Choosing operators to bound an ionization energy: one C–S σ bond and two lone pairs of the molecule CH₄OS (SMILES OCS)

The molecule CH₄OS (SMILES OCS). Bond lengths in Å: C–S 1.84. We keep 6 electrons in 4 atom-centred combinations of RHF/6-31G orbitals, and freeze the other 28. They are 1 = sp(C→S), 2 = sp(S→C), 3 = p(O), 4 = p(S).

Let a_p and b_p remove an up and a down electron from orbital p, and E_pq = a_p†a_q + b_p†b_q. Then H = Σ h_pq E_pq + ½ Σ (pq|rs) (E_pq E_rs − δ_qr E_ps) is defined by these rounded integrals, with h_pq = h_qp and (pq|rs) = (qp|rs) = (rs|pq). Any others are set to zero. That can drop small repulsion integrals, apart from their mean field, which we add to h. With that and the rounding, this H is only a model of the active space. Energies are in millihartree.
h11 = −2215, h22 = −2206, h33 = −2207, h44 = −1985, h12 = −354, h13 = 76, h14 = −25, h23 = 2, h24 = −24, h34 = 13
(11|11) = 747, (11|22) = 392, (11|33) = 328, (11|44) = 296, (22|22) = 572, (22|33) = 214, (22|44) = 448, (33|33) = 777, (33|44) = 193, (44|44) = 462
(12|12) = 13, (13|13) = 3, (14|14) = 3, (24|24) = 40
(11|12) = 18, (11|13) = 12, (11|14) = 4, (11|24) = 3, (22|12) = 26, (22|13) = 5, (22|14) = 2, (33|13) = 3, (33|14) = 8, (33|23) = −6, (33|24) = 10, (33|34) = 4, (44|12) = 8, (44|13) = 2
(14|24) = 3

Let E₁ be the lowest energy of this finite-basis H for 6 electrons with total spin 0 (sector 1), and E₂ that for 5 electrons with total spin 1/2 (sector 2), in the same orbitals. To bound E₂ − E₁ we need both energies from both sides. ⟨H⟩ is linear in the moments γ_pq = ⟨E_pq⟩ and Γ(pq|rs) = ⟨E_pq E_rs⟩ − δ_qr γ_ps, the spin-free one- and two-electron reduced density matrices (RDMs). As H is real, we can take the state to be real, with γ_pq = γ_qp and Γ(pq|rs) = Γ(rs|pq) = Γ(qp|sr). Minimizing ⟨H⟩ over all values of the moments that meet a chosen set of necessary conditions is a semidefinite program, and gives a lower bound (the variational 2-RDM method, or bootstrap).

Our operators are the excitations E_pq, the triplet excitations M_pq = √6 b_p†a_q, the singlet pairs S_pq = b_q a_p + b_p a_q, the triplet pairs T_pq = √6 a_q a_p, the hole pairs S† and T†, and c_p = √2 a_p and c†. The square roots only clear fractions. Averaging a state over all directions of its spin leaves γ and Γ unchanged, so we always do so, for trial states too. Then γ and Γ determine the averages of our operators' products. Normal ordering gives
⟨E_pq†E_rs⟩ = δ_pr γ_qs + Γ(qp|rs)
⟨M_pq†M_rs⟩ = 3δ_pr γ_qs − Γ(qp|rs) − 2Γ(qs|rp)
⟨S_pq†S_rs⟩ = Γ(pr|qs) + Γ(ps|qr)
⟨T_pq†T_rs⟩ = Γ(pr|qs) − Γ(ps|qr)
For holes, add 2δ_pq w_rs + 2δ_rs w_pq − δ_ps w_rq − δ_rq w_ps to each Γ(pq|rs), where w = δ − γ.

The N-representability conditions that we impose are:
- Sum rules, two for the number of electrons and one for the total spin: in sector 1, Σ γ_pp = 6, Σ_r Γ(pq|rr) = 5γ_pq and Σ_r Γ(pr|rq) = −γ_pq, and in sector 2, Σ γ_pp = 5, Σ_r Γ(pq|rr) = 4γ_pq and Σ Γ(pq|qp) = −4.
- Box bounds: 0 ≤ γ_pp ≤ 2, 0 ≤ Γ(pp|qq) ≤ 4, and any other γ is within ±1 and Γ within ±2.
- ⟨A†A⟩ ≥ 0 for each single operator A above.
- The square O†O has ⟨O†O⟩ ≥ 0 for every real combination O of the operators in a chosen basis, so that their moment matrix ⟨A†B⟩ is positive semidefinite. It has a block for each type of operator, and the constant 1 counts as type E. Complete blocks give the P (S, T), Q (S†, T†) and G (E, M) conditions. With only two holes, as in sector 1, Q alone would already be exact.

This H is small enough to diagonalize, so we do that first. To make a trial state for each sector, we take the main kets of its exact lowest state, and optimize and round their amplitudes. Each trial state, which we don't normalize, gives an upper bound. In its kets, pq creates the singlet pair a_p†b_q† + a_q†b_p†, pp creates a_p†b_p†, and a lone p creates a_p†.
ψ₁ = 200|12 33 44⟩ + 172|22 33 44⟩ + 154|11 33 44⟩ + 35|11 23 44⟩ − 33|13 22 44⟩ − 6|11 22 33⟩ + 3|11 22 44⟩
Its energy is U₁ ≈ −8400.772, and its correlation energy, counted from the determinant of its most occupied natural orbitals, is 13.7. The orbitals hold 0.98, 1.06, 1.97 and 2.00 electrons, each rounded separately.

ψ₂ = 100|22 33 4⟩ + 99|12 33 4⟩ + 63|11 33 4⟩ − 25|13 22 4⟩ + 23|11 23 4⟩ + 12|12 44 3⟩ + 10|11 44 3⟩ + 9|22 44 3⟩ + 6|24 33 1⟩ + 3|11 22 4⟩ + 2|11 24 3⟩
Its energy is U₂ ≈ −8023.299, and its correlation energy, counted from the determinant of its most occupied natural orbitals, is 13.0. The orbitals hold 0.86, 1.21, 1.92 and 1.01 electrons. We also solve each sector with complete blocks beforehand, and use those bounds and the exact energies to decide when to stop.

Each sector's gap is its U minus its lower bound, a gain is a rise of that bound, and the window on E₂ − E₁ is the sum of the two gaps. We use one basis for both sectors. We start with the operators that come nearest to annihilating ψ₁:
Block E: E31, E32, E34, E41, E42, E43
Block M: M31, M32, M34, M41, M42, M43, M44
Block S†: S14†, S24†, S33†, S34†, S44†
Block T: T12
Block c†: c3†, c4†
The bounds are then −8926 and −8697.

At each step we look for single operators or groups of up to three that would rule out either sector's minimizer, and shortlist them by cheap estimates that use the trial states. We try each candidate by solving both sectors again, and keep the one that narrows the window most per operator. Those that we show or work through are picked afterwards: the winner, the best for each sector alone, and a sample that favours the better ones. We give each with the lowest eigenvalue that its block would have at each sector's minimizer. It can gain only where that is negative. Choices are made before rounding, and ties or very near ties are broken arbitrarily. Gains, losses and computed bounds follow from the rounded gaps, so a very small gain or loss shows as zero. Moments, matrix entries, weights and other diagnostics are each rounded from unrounded values, so they can disagree in the last digits, or show as zero when small. Numbers are computed in floating point unless they are called proved. Proved bounds are rounded outwards, and their differences come from the printed numbers. By the minimizer we mean the optimal moments, taken near their analytic centre if they aren't unique.

The dual solution is a certificate: it writes ⟨H⟩ as the bound plus nonnegative terms, such as weighted squares. A term's slack is its value in ψ, so the slacks add up to the gap and show where the bound, or ψ, falls short. In a tight certificate, an operator's square can therefore have a large weight only if the operator nearly annihilates ψ. A certificate's split into squares isn't unique, so squares that we quote in different places can come from different splits.

Step 1. The gaps are 525 and 674. We try 22 candidates, and show 9.
Sector 2. Slack in each block or other part of the certificate, leaving out any that rounds to zero: box bounds 484, single operators 148, E 2, M 19, S† 21.
Sector 2. Terms with most slack, taking at most one from each block: 172(1 + γ13) has 126; 40(2 + Γ(24|24)) has 80; the square of S11† with weight 52 has 60.
Sector 2. The off-diagonal moments that lower the minimizer's energy most, relative to ψ₂, are Γ(12|22) = −2 (0.58 in ψ₂; coefficient 52 in ⟨H⟩, counting every term with this moment), γ13 = −1 (−0.27 in ψ₂; coefficient 152 in ⟨H⟩) and Γ(24|24) = −2 (0.00 in ψ₂; coefficient 40 in ⟨H⟩).
The minimizer in sector 1 has Γ(14|14) = −2 (−0.01 in ψ₁; coefficient 3 in ⟨H⟩), γ11 = 1, γ44 = 2, Γ(11|44) = 2 and Γ(14|41) = −1. For O = M41 − 0.8 M14,
⟨O†O⟩ = [3γ11 − 2Γ(11|44) − Γ(14|41)] + 0.64[3γ44 − 2Γ(11|44) − Γ(14|41)] + 4.8Γ(14|14) = 0.00 + 1.92 − 9.60 = −7.68, against 1.9 in ψ₁.
add | eigenvalue in sector 1 | in sector 2 | gain in sector 1 | in sector 2
E24 | −2.4 | −2.4 | 77 | 67
E44 | −1.7 | −3.2 | 111 | 67
M11 | −7.3 | −4.6 | 46 | 27
M14 | −8.1 | −8.9 | 162 | 105
M14, M24 | −13 | −14 | 274 | 247
M21 | −7.2 | −3.3 | 13 | 2
S22, S44 | −2.5 | −3.1 | 43 | 71
S13† | −4.0 | −5.5 | 22 | 14
T23 | −1.9 | 0.33 | 4 | 0
We keep M14, which moves an electron from p(S) to sp(C→S) and flips its spin. To see why M34 and M14 go together, note that M34|11 23 44⟩ = M14|12 33 44⟩. These kets have amplitudes 35 and 200 in ψ₁, so they cancel in M34 − 0.17 M14. Its square averages to 0.0010 in ψ₁, against 0.10 for M34 alone. The new certificate in sector 1 has M14 in the square of M34 − 0.4 M14 − 0.06 M44 + 0.03 M42 + …, with weight 74, and its cross terms with M14 supply all of the coefficient 6 of Γ(14|24) in ⟨H⟩.

Step 2. The gaps are 363 and 569. We try 22 candidates, and show 6.
Sector 1. Terms with most slack: 40(2 + Γ(24|24)) has 79; the square of S22† with weight 82 has 56.
Sector 1. Off the diagonal, the energy is lowered most by Γ(24|24) = −2 (−0.01 in ψ₁; coefficient 40 in ⟨H⟩), Γ(12|22) = −1 (0.52 in ψ₁; coefficient 52 in ⟨H⟩) and Γ(11|13) = −2 (−0.10 in ψ₁; coefficient 24 in ⟨H⟩).
The minimizer in sector 1 has Γ(12|24) = 2 (0.00 in ψ₁; coefficient 0 in ⟨H⟩) and Γ(14|22) = 1.99 (0.00 in ψ₁; coefficient 4 in ⟨H⟩). For A = S12† and B = S24†,
⟨A†A⟩ = 2 − γ11 − γ22 + Γ(11|22) + Γ(12|21) = 0.35
⟨A†B⟩ = −γ14 + Γ(12|24) + Γ(14|22) = 4.02, ⟨B†B⟩ = 2 − γ22 − γ44 + Γ(22|44) + Γ(24|42) = 0.00
So O = A − B has ⟨O†O⟩ = −7.7, against 1.2 in ψ₁.
add | eigenvalue 1 | eigenvalue 2 | gain 1 | gain 2
E11 | −3.1 | −2.7 | 44 | 37
E44 | −0.88 | −2.2 | 3 | 7
M24 | −6.4 | −6.7 | 112 | 142
S12† | −5.2 | −2.4 | 17 | 2
S22† | −5.6 | −4.5 | 90 | 86
c2† | −0.58 | −0.92 | 3 | 4
We keep M24, which moves an electron from p(S) to sp(S→C) and flips its spin. The operator M24 + 0.8 M14 puts an electron into the bonding combination of sp(S→C) and sp(C→S), φ2 + 0.8φ1 (where φ_p is orbital p), which already holds 1.98 electrons. So its square averages to only 0.047 in ψ₂, against 1.3 for M24 alone. The new certificate in sector 2 has M24 in the square of M14 + 0.87 M24 − 0.17 M42 + 0.14 M41 + …, with weight 45, and its cross terms with M24 supply all of the coefficient 40 of Γ(24|24) in ⟨H⟩.

Step 3. The gaps are 251.1 and 427. We try 20 candidates, and show 10.
Sector 1. Slack by part: box bounds 139, single operators 96, M 16.
Sector 1. Terms with most slack: the square of S22† with weight 75 has 52; the square of S11† with weight 52 has 45.
Sector 1. Off the diagonal, the energy is lowered most by Γ(12|22) = −1.02 (0.52 in ψ₁; coefficient 52 in ⟨H⟩), Γ(11|13) = −2 (−0.10 in ψ₁; coefficient 24 in ⟨H⟩), Γ(12|12) = −2 (0.38 in ψ₁; coefficient 13 in ⟨H⟩) and Γ(23|33) = 2 (0.17 in ψ₁; coefficient −12 in ⟨H⟩).
Sector 2. Off the diagonal, the energy is lowered most by Γ(12|22) = −1.62 (0.58 in ψ₂; coefficient 52 in ⟨H⟩), γ13 = −0.70 (−0.27 in ψ₂; coefficient 152 in ⟨H⟩) and γ12 = 1 (0.93 in ψ₂; coefficient −708 in ⟨H⟩).
The minimizer in sector 1 has Γ(11|13) = −2 (−0.10 in ψ₁; coefficient 24 in ⟨H⟩) and Γ(12|41) = −2 (0.00 in ψ₁; coefficient 0 in ⟨H⟩). For A = M11, B = M31 and C = M42,
⟨A†A⟩ = 3γ11 − 3Γ(11|11) = 2.98
⟨A†B⟩ = −3Γ(11|13) = 6, ⟨B†B⟩ = 3γ11 − 2Γ(11|33) − Γ(13|31) = 0.01
⟨A†C⟩ = −Γ(11|24) − 2Γ(12|41) = 5.99, ⟨B†C⟩ = −2Γ(12|43) − Γ(13|42) = 0.00, ⟨C†C⟩ = 3γ22 − 2Γ(22|44) − Γ(24|42) = 0.00
So O = A − 0.8B − 0.8C has ⟨O†O⟩ = −16, against 1.3 in ψ₁.
add | eigenvalue 1 | eigenvalue 2 | gain 1 | gain 2
E11 | −3.0 | −2.3 | 45.6 | 36
E22 | −2.6 | −2.6 | 20.7 | 20
M11 | −12 | −6.8 | 47.8 | 34
M13 | −4.7 | −5.1 | 5.9 | 9
S11, S13 | −3.5 | −3.7 | 27.8 | 35
S11, S22 | −4.0 | −4.0 | 25.8 | 26
S12† | −4.7 | −2.1 | 19.9 | 1
S13† | −4.3 | −5.4 | 10.8 | 12
S22† | −4.0 | −3.6 | 12.4 | 14
S23† | −3.7 | −2.6 | 22.3 | 18
We keep M11, which flips the spin in sp(C→S). Note that M31|11 23 44⟩ = M11|12 33 44⟩. These kets have amplitudes 35 and 200 in ψ₁, so they cancel in M31 − 0.17 M11. Its square averages to 0.00034 in ψ₁, against 0.054 for M31 alone. The new certificate in sector 1 has M11 in the square of M31 + 0.3 M14 + 0.3 M24 − 0.14 M11 + …, with weight 22, and its cross terms with M11 supply 18 of the coefficient 24 of Γ(11|13) in ⟨H⟩.

Step 4. The gaps are 203.3 and 393. We try 22 candidates, and show 6.
The minimizer in sector 1 has Γ(11|12) = 2 (0.46 in ψ₁; coefficient 36 in ⟨H⟩), γ11 = 1.02, Γ(11|11) = 0.04, Γ(11|22) = 1.02 and Γ(12|21) = 0.95. For O = M21 + 0.8 M11,
⟨O†O⟩ = [3γ11 − 2Γ(11|22) − Γ(12|21)] + 0.64[3γ11 − 3Γ(11|11)] − 4.8Γ(11|12) = 0.07 + 1.88 − 9.60 = −7.65, against less than 0.01 in ψ₁.
add | eigenvalue 1 | eigenvalue 2 | gain 1 | gain 2
E11 | −0.10 | −1.2 | 1.7 | 8
M12 | −6.0 | −5.2 | 21.9 | 26
M21 | −4.7 | −5.8 | 33.6 | 39
M33 | −7.8 | −5.4 | 29.5 | 25
S11, S22 | −4.0 | −4.0 | 25.7 | 26
S11† | −4.0 | −4.0 | 6.3 | 8
We keep M21, which moves an electron from sp(C→S) to sp(S→C) and flips its spin. The operator M21 + 0.8 M11 puts an electron into the bonding combination of sp(S→C) and sp(C→S), φ2 + 0.8φ1, which already holds 1.98 electrons. So its square averages to only 0.040 in ψ₂, against 0.78 for M21 alone. The new certificate in sector 2 has M21 in the square of M21 + 0.31 M11 − 0.23 M41 + 0.16 M44 + …, with weight 8.6.

Step 5. The gaps are 169.7 and 354. We try 21 candidates, and show 10.
Sector 1. Terms with most slack: the square of S11† with weight 53 has 45; the square of M21 + 0.25 M44 − 0.09 M32 + 0.08 M31 + … with weight 50 has 45.
The minimizer in sector 1 has Γ(12|12) = −2 (0.38 in ψ₁; coefficient 13 in ⟨H⟩), γ11 = 1.00, γ22 = 1.02, Γ(11|22) = 1.02 and Γ(12|21) = 0.96. For O = M12 − M21,
⟨O†O⟩ = [3γ22 − 2Γ(11|22) − Γ(12|21)] + [3γ11 − 2Γ(11|22) − Γ(12|21)] + 6Γ(12|12) = 0.06 + 0.00 − 12.00 = −11.94, against 4.7 in ψ₁.
add | eigenvalue 1 | eigenvalue 2 | gain 1 | gain 2
E23 | −0.00027 | −0.40 | 0.0 | 1
E24 | −0.012 | −0.44 | 0.1 | 9
E33 | −1.3 | −1.3 | 27.8 | 19
E44 | −0.0070 | −0.41 | 0.2 | 2
M12 | −8.5 | −7.4 | 114.9 | 35
M13 | −4.7 | −4.8 | 6.0 | 8
M23 | −3.9 | −1.2 | 6.8 | 0
M33 | −7.6 | −5.2 | 29.4 | 26
S22, S23 | −2.9 | −2.1 | 18.5 | 12
S23† | −3.7 | −2.5 | 22.5 | 17
We keep M12, which moves an electron from sp(S→C) to sp(C→S) and flips its spin. The operator M12 − M11 takes an electron from the antibonding combination of sp(S→C) and sp(C→S), φ2 − φ1, which holds only 0.06 electrons. So its square averages to only 0.13 in ψ₁, against 1.3 for M12 alone. The new certificate in sector 1 has M12 in the square of M12 − 0.72 M11 − 0.35 M44 + 0.07 M34 + …, with weight 66, and its cross terms with M12 supply −285 of the coefficient −708 of γ12 in ⟨H⟩.

Step 6. The gaps are 54.8 and 319. We try 25 candidates, and show 8.
Sector 1. Slack by part: box bounds 28, M 27.
Sector 2. Slack by part: box bounds 93, single operators 125, E 11, M 80, S† 10.
Sector 2. Terms with most slack: the square of T24† with weight 49 has 60; the square of M41 − 0.93 M14 + 0.92 M43 + 0.86 M34 + … with weight 17 has 50.
The minimizer in sector 2 has Γ(22|23) = −1.35 (0.14 in ψ₂; coefficient 0 in ⟨H⟩) and Γ(12|22) = −0.24 (0.58 in ψ₂; coefficient 52 in ⟨H⟩). For A = M22, B = M32 and C = M21,
⟨A†A⟩ = 3γ22 − 3Γ(22|22) = 3
⟨A†B⟩ = −3Γ(22|23) = 4.06, ⟨B†B⟩ = 3γ22 − 2Γ(22|33) − Γ(23|32) = 0.12
⟨A†C⟩ = 3γ12 − 3Γ(12|22) = 3.71, ⟨B†C⟩ = −3Γ(12|32) = −0.01, ⟨C†C⟩ = 3γ11 − 2Γ(11|22) − Γ(12|21) = 0.79
So O = A − B − 0.8C has ⟨O†O⟩ = −10, against 1.0 in ψ₂.
add | eigenvalue 1 | eigenvalue 2 | gain 1 | gain 2
E14 | −0.069 | −0.16 | 0.9 | 2
E22 | −0.85 | −1.0 | 16.3 | 13
M22 | −4.1 | −5.2 | 41.7 | 101
M22, M23 | −5.8 | −8.0 | 47.8 | 214
M22, M23, M33 | −9.4 | −9.2 | 47.8 | 217
M33 | −4.9 | −3.5 | 41.7 | 25
S11† | −3.7 | −4.0 | 6.0 | 9
T23 | 0 | −1.5 | 0.0 | 2
We keep M22, which flips the spin in sp(S→C). The operator M22 + 0.8 M12 puts an electron into the bonding combination of sp(S→C) and sp(C→S), φ2 + 0.8φ1, which already holds 1.98 electrons. So its square averages to only 0.055 in ψ₂, against 1.7 for M22 alone. The new certificate in sector 2 has M22 in the square of M21 − 0.87 M22 + 0.82 M11 − 0.71 M12 + …, with weight 42, and its cross terms with M22 supply −216 of the coefficient −708 of γ12 in ⟨H⟩.

Step 7. The gaps are 13.08 and 218.1. We try 25 candidates, and show 7.
The minimizer in sector 2 has Γ(12|23) = −0.78 (0.39 in ψ₂; coefficient 0 in ⟨H⟩), Γ(13|32) = 0.12 (−0.96 in ψ₂; coefficient 0 in ⟨H⟩), Γ(12|21) = −0.55 (0.47 in ψ₂; coefficient 13 in ⟨H⟩), γ11 = 1, γ12 = 0.96, γ22 = 1, Γ(12|13) = −0.02, Γ(13|31) = 0.21 and Γ(23|32) = −0.03. For O = E32 + 0.9 E12 − 0.7 E31,
⟨O†O⟩ = [γ22 + Γ(23|32)] + 0.81[γ22 + Γ(12|21)] + 0.49[γ11 + Γ(13|31)] + 1.8Γ(12|23) − 1.4[γ12 + Γ(13|32)] − 1.26Γ(12|13) = 0.97 + 0.36 + 0.59 − 1.40 − 1.51 + 0.03 = −0.96, against 2.4 in ψ₂.
add | eigenvalue 1 | eigenvalue 2 | gain 1 | gain 2
E12 | −0.0024 | −0.42 | 0.05 | 1.4
E44 | −0.024 | −1.1 | 1.38 | 41.8
M13 | −4.7 | −6.0 | 11.92 | 60.6
M23 | −0.10 | −3.2 | 6.04 | 113.4
S23† | −0.021 | −1.8 | 1.28 | 5.9
T14, T24, T34 | 0.012 | −2.3 | 0.00 | 74.2
T14†, T24† | −0.029 | −0.070 | 2.97 | 0.7
We keep M23, which moves an electron from p(O) to sp(S→C) and flips its spin.

Step 8. The gaps are 7.04 and 104.7. We try 21 candidates, and show 9.
The minimizer in sector 2 has Γ(13|13) = −2 (0.02 in ψ₂; coefficient 3 in ⟨H⟩), γ11 = 1, γ33 = 1.40, Γ(11|33) = 1.13 and Γ(13|31) = −0.06. For O = M31 − 0.9 M13,
⟨O†O⟩ = [3γ11 − 2Γ(11|33) − Γ(13|31)] + 0.81[3γ33 − 2Γ(11|33) − Γ(13|31)] + 5.4Γ(13|13) = 0.80 + 1.62 − 10.80 = −8.38, against 2.9 in ψ₂.
add | eigenvalue 1 | eigenvalue 2 | gain 1 | gain 2
E11 | 0.0039 | −0.011 | 0.00 | 0.0
E13 | −1.5 | −1.0 | 5.31 | 3.2
E44 | 0.0013 | −0.15 | 0.00 | 0.2
M13 | −5.1 | −5.2 | 6.35 | 33.7
S11, S12 | 0.027 | −0.48 | 0.00 | 18.9
S11, S12, S33 | −2.2 | −3.4 | 5.37 | 24.9
S11† | −3.6 | −4.0 | 6.38 | 7.1
S12† | −0.0049 | −0.0011 | 0.38 | 0.0
T14†, T24† | −0.0039 | −0.37 | 0.19 | 4.4
We keep M13, which moves an electron from p(O) to sp(C→S) and flips its spin. The operator M13 + 1.2 M23 puts an electron into the bonding combination of sp(C→S) and sp(S→C), φ1 + 1.2φ2, which already holds 1.98 electrons. So its square averages to only 0.12 in ψ₂, against 3.3 for M13 alone. The new certificate in sector 2 has M13 in the square of M23 + 0.77 M13 − 0.3 M34 + 0.22 M32 + …, with weight 21.

Step 9. The gaps are 0.693 and 71.0. We try 13 candidates, and show 8.
Sector 2. Slack by part: box bounds 8, single operators 27, M 36.
Sector 2. Terms with most slack: the square of M41 − 0.52 M14 − 0.35 M42 − 0.28 M24 + … with weight 35 has 17; the square of S11† with weight 10 has 12.
Sector 2. Off the diagonal, the energy is lowered most by Γ(12|21) = −0.36 (0.47 in ψ₂; coefficient 13 in ⟨H⟩), γ13 = −0.33 (−0.27 in ψ₂; coefficient 152 in ⟨H⟩) and Γ(12|22) = 0.47 (0.58 in ψ₂; coefficient 52 in ⟨H⟩).
The minimizer in sector 2 has Γ(11|11) = 0 (0.29 in ψ₂), Γ(12|12) = 0.29 and Γ(22|22) = 0.41. For O = S11 − 0.5 S22,
⟨O†O⟩ = 2Γ(11|11) + 0.5Γ(22|22) − 2Γ(12|12) = 0.00 + 0.21 − 0.58 = −0.37, against 0.17 in ψ₂.
add | eigenvalue 1 | eigenvalue 2 | gain 1 | gain 2
S11, S12 | 0.029 | −0.40 | 0.000 | 17.2
S11, S22 | 0.075 | −0.31 | 0.000 | 9.5
S11†, S12† | −0.020 | −0.67 | 0.633 | 35.1
S11†, S22† | −0.016 | −0.53 | 0.613 | 22.8
S12† | −0.0049 | −0.019 | 0.367 | 0.8
S12†, S22† | −0.028 | −0.43 | 0.682 | 10.5
S22† | −0.010 | −0.19 | 0.593 | 2.9
T24†, T34† | −0.0050 | −0.13 | 0.075 | 0.3
We keep S11† and S12†. Note that S12†|12 33 4⟩ = −S11†|22 33 4⟩ and S12†|24 33 1⟩ = 0.5 S11†|22 33 4⟩. In ψ₂, |12 33 4⟩, |24 33 1⟩ and |22 33 4⟩ have amplitudes 99, 6 and 100, so they cancel in S12† + 0.96 S11†. Its square averages to 0.001 in ψ₂, against 1.1 for S12† alone. The new certificate in sector 2 has S11† in the square of S11† + 0.92 S12† + 0.31 S24† + 0.21 S44† + …, with weight 76, and its cross terms with S11† supply −279 of the coefficient −708 of γ12 in ⟨H⟩.

Step 10. The gaps are 0.060 and 35.9. We try 20 candidates, and show 11.
The minimizer in sector 2 has Γ(13|32) = −0.78 (−0.96 in ψ₂; coefficient 0 in ⟨H⟩), γ23 = 0.32 (0.22 in ψ₂; coefficient 4 in ⟨H⟩), Γ(23|32) = −1.17 (−1.11 in ψ₂; coefficient 0 in ⟨H⟩), γ11 = 0.94, γ12 = 0.89, γ13 = −0.38, γ22 = 1.20 and Γ(13|31) = −0.51. For O = E32 − 0.5 E31 − 0.4,
⟨O†O⟩ = [γ22 + Γ(23|32)] + 0.25[γ11 + Γ(13|31)] + 0.16 − [γ12 + Γ(13|32)] − 0.8γ23 + 0.4γ13 = 0.03 + 0.11 + 0.16 − 0.11 − 0.26 − 0.15 = −0.22, against 0.027 in ψ₂.
add | eigenvalue 1 | eigenvalue 2 | gain 1 | gain 2
1 | 0.0002 | −0.18 | 0.000 | 8.9
E11 | 0.0002 | −0.16 | 0.000 | 7.7
E12 | 0.0002 | −0.25 | 0.000 | 9.1
E21 | 0.0002 | −0.079 | 0.000 | 3.0
E22 | 0.0002 | −0.10 | 0.000 | 3.8
E33 | 0.0002 | −0.11 | 0.000 | 3.5
E44 | 0.0002 | −0.33 | 0.000 | 10.7
M33 | 0 | −0.69 | 0.000 | 9.6
S13† | −0.00027 | −0.46 | 0.006 | 7.1
S22† | −0.0060 | −0.10 | 0.049 | 2.5
T14, T24, T34 | 0.062 | −0.22 | 0.000 | 1.9
We keep E44, which counts the electrons in p(S). Note that E32|13 22 4⟩ = −E44|12 33 4⟩. These kets have amplitudes −25 and 99 in ψ₂, so they cancel in E32 − 0.25 E44. Its square averages to 0.053 in ψ₂, against 0.10 for E32 alone. The new certificate in sector 2 has E44 in the square of E32 − 0.31 E31 − 0.24 E44 − 0.13 E43 + …, with weight 59.

Step 11. The gaps are 0.060 and 25.18. We try 21 candidates, and show 7.
The minimizer in sector 2 has γ44 = 1.25 (1.01 in ψ₂) and Γ(24|24) = −0.10 (0.00 in ψ₂; coefficient 40 in ⟨H⟩). For A = S22†, B = S44† and C = S12†,
⟨A†A⟩ = 4 − 4γ22 + 2Γ(22|22) = 0.37
⟨A†B⟩ = 2Γ(24|24) = −0.21, ⟨B†B⟩ = 4 − 4γ44 + 2Γ(44|44) = 0.01
⟨A†C⟩ = −2γ12 + 2Γ(12|22) = −0.68, ⟨B†C⟩ = 2Γ(14|24) = 0.03, ⟨C†C⟩ = 2 − γ11 − γ22 + Γ(11|22) + Γ(12|21) = 1.07
So O = A + B + 0.5C has ⟨O†O⟩ = −0.42, against 0.027 in ψ₂.
add | eigenvalue 1 | eigenvalue 2 | gain 1 | gain 2
E11 | 0.0001 | −0.10 | 0.000 | 1.35
E11, E21 | 0.0001 | −0.16 | 0.000 | 8.10
E11, E21, E22 | 0 | −0.26 | 0.000 | 14.05
E23 | 0.0002 | −0.0063 | 0.000 | 0.27
E33 | 0.0002 | −0.045 | 0.000 | 0.41
S13† | −0.00027 | −0.23 | 0.006 | 3.50
S22† | −0.0060 | −0.21 | 0.049 | 3.26
We keep E11, E21 and E22. Note that E21|12 33 4⟩ = E22|22 33 4⟩ and E21|24 33 1⟩ = −0.5 E22|22 33 4⟩. In ψ₂, |12 33 4⟩, |24 33 1⟩ and |22 33 4⟩ have amplitudes 99, 6 and 100, so they cancel in E21 − 0.96 E22. Its square averages to 0.12 in ψ₂, against 1.3 for E21 alone. The new certificate in sector 2 has E22 in the square of E32 − 0.96 E21 − 0.94 E11 + 0.64 E22 + …, with weight 32.

Step 12. The gaps are 0.060 and 11.13. We try 19 candidates, and show 9.
The minimizer in sector 2 has Γ(33|33) = 1.63 (1.85 in ψ₂) and Γ(23|33) = 0.09 (0.22 in ψ₂; coefficient −12 in ⟨H⟩). For A = S33† and B = S23†,
⟨A†A⟩ = 4 − 4γ33 + 2Γ(33|33) = 0.00
⟨A†B⟩ = −2γ23 + 2Γ(23|33) = −0.24, ⟨B†B⟩ = 2 − γ22 − γ33 + Γ(22|33) + Γ(23|32) = 0.14
So O = A + 0.8B has ⟨O†O⟩ = −0.29, against 0.029 in ψ₂.
add | eigenvalue 1 | eigenvalue 2 | gain 1 | gain 2
E12 | 0 | −0.035 | 0.000 | 3.62
E13 | −0.000046 | −0.011 | 0.003 | 0.56
E14 | 0 | −0.0069 | 0.000 | 0.11
E33 | −0.000050 | −0.074 | 0.004 | 1.37
S13† | −0.00027 | −0.20 | 0.006 | 3.02
S22† | −0.0060 | −0.14 | 0.049 | 3.78
S23† | −0.00027 | −0.29 | 0.005 | 4.09
T14†, T34† | −0.00019 | −0.13 | 0.001 | 1.02
T24†, T34† | −0.00039 | −0.030 | 0.003 | 0.27
We keep S23†, which puts a singlet pair into sp(S→C) and p(O).

Step 13. The gaps are 0.055 and 7.04. We try 18 candidates, and show 6.
Sector 2. Terms with most slack: the square of E21 − 0.94 E44 + 0.91 E11 − 0.58 E22 + … with weight 43 has 2.2; the square of M41 − 0.75 M42 + 0.25 M43 + 0.24 M24 + … with weight 36 has 1.7.
Sector 2. Off the diagonal, the energy is lowered most by γ34 = −0.17 (−0.11 in ψ₂; coefficient 26 in ⟨H⟩), Γ(24|24) = −0.025 (0.000 in ψ₂; coefficient 40 in ⟨H⟩) and Γ(12|22) = 0.566 (0.584 in ψ₂; coefficient 52 in ⟨H⟩).
The minimizer in sector 2 has γ22 = 1.187 (1.207 in ψ₂), Γ(33|33) = 1.72 (1.85 in ψ₂), Γ(22|22) = 0.57 (0.65 in ψ₂), γ23 = 0.221, γ33 = 1.86, Γ(22|23) = 0.150, Γ(22|33) = 2.253, Γ(23|32) = −1.102 and Γ(23|33) = 0.217. For O = E32 + 0.35 E22 − 0.34 E33,
⟨O†O⟩ = [γ22 + Γ(23|32)] + 0.1225[γ22 + Γ(22|22)] + 0.1156[γ33 + Γ(33|33)] + 0.7Γ(22|23) − 0.68[γ23 + Γ(23|33)] − 0.238Γ(22|33) = 0.0850 + 0.2152 + 0.4138 + 0.1050 − 0.2978 − 0.5362 = −0.0150, against 0.015 in ψ₂.
add | eigenvalue 1 | eigenvalue 2 | gain 1 | gain 2
E12 | 0 | −0.044 | 0.000 | 3.03
E33 | −0.000004 | −0.027 | 0.000 | 0.92
S13† | −0.000037 | −0.052 | 0.005 | 0.59
S22† | −0.0056 | −0.056 | 0.044 | 0.61
T12†, T14† | −0.00012 | −0.00041 | 0.001 | 0.01
T12†, T34† | −0.00055 | −0.012 | 0.000 | 0.03
We keep E12, which moves an electron from sp(S→C) to sp(C→S).

Step 14. The gaps are 0.055 and 4.01. We try 18 candidates, and show 9.
Sector 2. Slack by part: single operators 0.15, E 1.26, M 1.91, S† 0.69.
Sector 2. Terms with most slack: the square of M41 − 0.77 M42 + 0.39 M24 + 0.28 M14 + … with weight 22 has 1.2; the square of E11 + 0.93 E21 − 0.72 E22 − 0.49 E32 + … with weight 67 has 0.7; the square of S24† + 0.68 S14† − 0.6 S11† − 0.54 S12† + … with weight 27 has 0.39.
Sector 2. Off the diagonal, the energy is lowered most by γ13 = −0.276 (−0.267 in ψ₂; coefficient 152 in ⟨H⟩), Γ(24|42) = −0.694 (−0.661 in ψ₂; coefficient 40 in ⟨H⟩), Γ(24|24) = −0.027 (0.000 in ψ₂; coefficient 40 in ⟨H⟩) and γ34 = −0.137 (−0.109 in ψ₂; coefficient 26 in ⟨H⟩).
The minimizer in sector 2 has Γ(24|24) = −0.027 (0.000 in ψ₂; coefficient 40 in ⟨H⟩) and γ44 = 1.032 (1.013 in ψ₂). For A = S44†, B = S22† and C = S12†,
⟨A†A⟩ = 4 − 4γ44 + 2Γ(44|44) = 0.001
⟨A†B⟩ = 2Γ(24|24) = −0.053, ⟨B†B⟩ = 4 − 4γ22 + 2Γ(22|22) = 0.431
⟨A†C⟩ = 2Γ(14|24) = 0.035, ⟨B†C⟩ = −2γ12 + 2Γ(12|22) = −0.690, ⟨C†C⟩ = 2 − γ11 − γ22 + Γ(11|22) + Γ(12|21) = 1.11
So O = A + 0.9B + 0.5C has ⟨O†O⟩ = −0.054, against 0.010 in ψ₂.
add | eigenvalue 1 | eigenvalue 2 | gain 1 | gain 2
E13 | 0 | −0.0060 | 0.000 | 0.49
E13, E33 | −0.000005 | −0.010 | 0.000 | 0.84
E14 | −0.000004 | −0.0022 | 0.000 | 0.15
E23, E24, E33 | −0.000040 | −0.011 | 0.001 | 1.23
M33 | 0 | −0.0079 | 0.000 | 0.06
S13† | −0.000037 | −0.0087 | 0.005 | 0.03
S22† | −0.0056 | −0.030 | 0.044 | 0.52
T12†, T34† | −0.00055 | −0.0010 | 0.000 | 0.01
T14†, T34† | −0.000005 | −0.017 | 0.000 | 0.35
We keep S22†, which puts a singlet pair into sp(S→C).

Step 15. The gaps are 0.011 and 3.49. We try 14 candidates, and show 10.
The minimizer in sector 2 has Γ(12|21) = 0.490 (0.467 in ψ₂; coefficient 13 in ⟨H⟩) and γ11 = 0.863 (0.857 in ψ₂). For A = T12† and B = T23†,
⟨A†A⟩ = 6 − 3γ11 − 3γ22 + Γ(11|22) − Γ(12|21) = 0
⟨A†B⟩ = 3γ13 + Γ(12|23) − Γ(13|22) = −0.015, ⟨B†B⟩ = 6 − 3γ22 − 3γ33 + Γ(22|33) − Γ(23|32) = 0.07
So O = A + 0.2B has ⟨O†O⟩ = −0.0032, against 0.0035 in ψ₂.
add | eigenvalue 1 | eigenvalue 2 | gain 1 | gain 2
E13 | 0 | −0.0072 | 0.000 | 0.86
E13, E33 | 0 | −0.012 | 0.000 | 1.21
E14 | 0 | −0.0016 | 0.000 | 0.13
E23 | 0 | −0.0041 | 0.000 | 0.42
E24 | 0 | −0.0017 | 0.000 | 0.11
E33 | 0 | −0.0064 | 0.000 | 0.54
M33 | 0 | −0.0054 | 0.000 | 0.13
T23 | 0.0019 | −0.010 | 0.000 | 0.20
T12†, T23† | 0 | −0.0031 | 0.000 | 0.08
T24†, T34† | 0 | −0.016 | 0.000 | 0.83
We keep E13, which moves an electron from p(O) to sp(C→S). The new certificate in sector 2 has E13 in the square of E11 + 0.63 E21 − 0.49 E44 + 0.12 E13 + …, with weight 122, and its cross terms with E13 supply 30 of the coefficient 152 of γ13 in ⟨H⟩.

Step 16. The gaps are 0.011 and 2.630. We try 12 candidates, and show 6.
Sector 1. Slack by part: E 0.001, M 0.007, S† 0.003.
Sector 1. Terms with most slack: the square of S33† + 0.98 S24† − 0.73 S23† + 0.58 S44† + … with weight 43 has 0.003; the square of M32 − 0.53 M12 − 0.41 M31 + 0.33 M44 + … with weight 49 has 0.003; the square of E32 − 0.58 E42 + 0.52 E41 − 0.36 E12 + … with weight 33 has 0.001.
The minimizer in sector 2 has Γ(22|22) = 0.625 (0.645 in ψ₂) and γ11 = 0.861 (0.857 in ψ₂). For A = E11, B = E22, C = E13 and D = 1,
⟨A†A⟩ = γ11 + Γ(11|11) = 1.1399
⟨A†B⟩ = Γ(11|22) = 0.6709, ⟨B†B⟩ = γ22 + Γ(22|22) = 1.8270
⟨A†C⟩ = γ13 + Γ(11|13) = −0.403, ⟨B†C⟩ = Γ(13|22) = −0.415, ⟨C†C⟩ = γ33 + Γ(13|31) = 1.162
⟨A†D⟩ = γ11 = 0.8610, ⟨B†D⟩ = γ22 = 1.2018, ⟨C†D⟩ = γ13 = −0.2720, ⟨D†D⟩ = 1
So O = A + B + 0.24C − 2D has ⟨O†O⟩ = −0.0071, against 0.0015 in ψ₂.
add | eigenvalue 1 | eigenvalue 2 | gain 1 | gain 2
1 | 0 | −0.0016 | 0.000 | 0.347
E14 | 0 | −0.0050 | 0.000 | 0.290
E23 | 0 | −0.0017 | 0.000 | 0.205
E24 | 0 | −0.0058 | 0.000 | 0.263
E33 | 0 | −0.0066 | 0.000 | 0.347
T14†, T34† | 0 | −0.010 | 0.000 | 0.192
We keep the constant.

Step 17. The gaps are 0.011 and 2.283. We try 9 candidates, and show 5.
The minimizer in sector 2 has γ44 = 1.022 (1.013 in ψ₂) and Γ(34|43) = −0.952 (−0.964 in ψ₂; coefficient 0 in ⟨H⟩). For A = T34† and B = T24†,
⟨A†A⟩ = 6 − 3γ33 − 3γ44 + Γ(33|44) − Γ(34|43) = 0.0830
⟨A†B⟩ = −3γ23 + Γ(23|44) − Γ(24|43) = −0.329, ⟨B†B⟩ = 6 − 3γ22 − 3γ44 + Γ(22|44) − Γ(24|42) = 1.23
So O = A + 0.27B has ⟨O†O⟩ = −0.0050, against 0.0025 in ψ₂.
add | eigenvalue 1 | eigenvalue 2 | gain 1 | gain 2
E14 | 0 | −0.0056 | 0.000 | 0.203
E24 | 0 | −0.0068 | 0.000 | 0.179
M33 | 0 | −0.0060 | 0.000 | 0.078
S12, S22, S44 | 0.017 | −0.022 | 0.000 | 0.044
T24†, T34† | 0 | −0.0048 | 0.000 | 0.170
We keep E14, which moves an electron from p(S) to sp(C→S).

Step 18. The gaps are 0.011 and 2.080. We try 8 candidates.
The minimizer in sector 2 has Γ(33|33) = 1.825 (1.846 in ψ₂) and γ13 = −0.273 (−0.267 in ψ₂; coefficient 152 in ⟨H⟩). For A = S33†, B = S13† and C = S23†,
⟨A†A⟩ = 4 − 4γ33 + 2Γ(33|33) = 0.0005
⟨A†B⟩ = −2γ13 + 2Γ(13|33) = 0.0118, ⟨B†B⟩ = 2 − γ11 − γ33 + Γ(11|33) + Γ(13|31) = 0.085
⟨A†C⟩ = −2γ23 + 2Γ(23|33) = −0.0052, ⟨B†C⟩ = −γ12 + Γ(12|33) + Γ(13|32) = −0.075, ⟨C†C⟩ = 2 − γ22 − γ33 + Γ(22|33) + Γ(23|32) = 0.069
So O = A − 0.6B − 0.6C has ⟨O†O⟩ = −0.0060, against 0.00030 in ψ₂.
add | eigenvalue 1 | eigenvalue 2 | gain 1 | gain 2
E23 | 0 | −0.0022 | 0.000 | 0.173
E24 | 0 | −0.0023 | 0.000 | 0.086
M33 | 0 | −0.0051 | 0.000 | 0.063
S11, S12, S44 | 0.026 | −0.026 | 0.000 | 0.044
S13† | 0 | −0.0063 | 0.000 | 0.110
T12†, T24†, T34† | 0 | −0.0071 | 0.000 | 0.096
T14†, T34† | 0 | −0.0012 | 0.000 | 0.011
T24†, T34† | 0 | −0.0033 | 0.000 | 0.088
We keep E23, which moves an electron from p(O) to sp(S→C). The new certificate in sector 2 has E23 in the square of E22 − 0.81 E21 − 0.24 E23 − 0.8 + …, with weight 88, and its cross terms with E23 supply 34 of the coefficient 152 of γ13 in ⟨H⟩.

With 21 operators added, the gaps are 0.011 and 1.907. We stop here, because little is left to gain in this way. Complete blocks would leave 0.011 and 1.278.

The sum-of-squares certificate for the conditions that we chose, rounded to rational numbers and verified in exact arithmetic, proves E₁ ≥ −8400.783. These are some of its main squares:
weight | operator | slack
143 | S12† + 0.64 S22† + 0.6 S11† + 0.05 S44† + … | <0.0001
71 | M11 + 0.52 M21 + 0.5 M44 + 0.46 M22 + … | 0.001
35 | M22 + 0.81 M12 − 0.38 M21 + 0.09 M44 + … | 0.001
25 | E11 − E22 + 0.86 E21 − 0.77 E12 + … | 0.0004

The sum-of-squares certificate for the conditions that we chose, rounded to rational numbers and verified in exact arithmetic, proves E₂ ≥ −8025.207. These are some of its main squares:
weight | operator | slack
174 | E22 − 0.49 E21 + 0.36 E12 − 1.29 + … | 0.14
106 | E11 + 0.45 E21 − 0.4 E32 − 0.66 + … | 0.09
61 | M21 − 0.92 M22 − 0.57 M12 + 0.32 M11 + … | 0.23
29 | S11† − 0.96 S22† + 0.33 S12† + 0.29 S23† + … | 0.09

With the trial states, we have proved −8400.783 ≤ E₁ ≤ −8400.771 and −8025.207 ≤ E₂ ≤ −8023.299, and so 375.564 ≤ E₂ − E₁ ≤ 377.484. In particular, sector 1 is the lower. This holds for this rounded H, and is not a bound for the real molecule. Our earlier diagonalization gave E₂ − E₁ ≈ 377.323.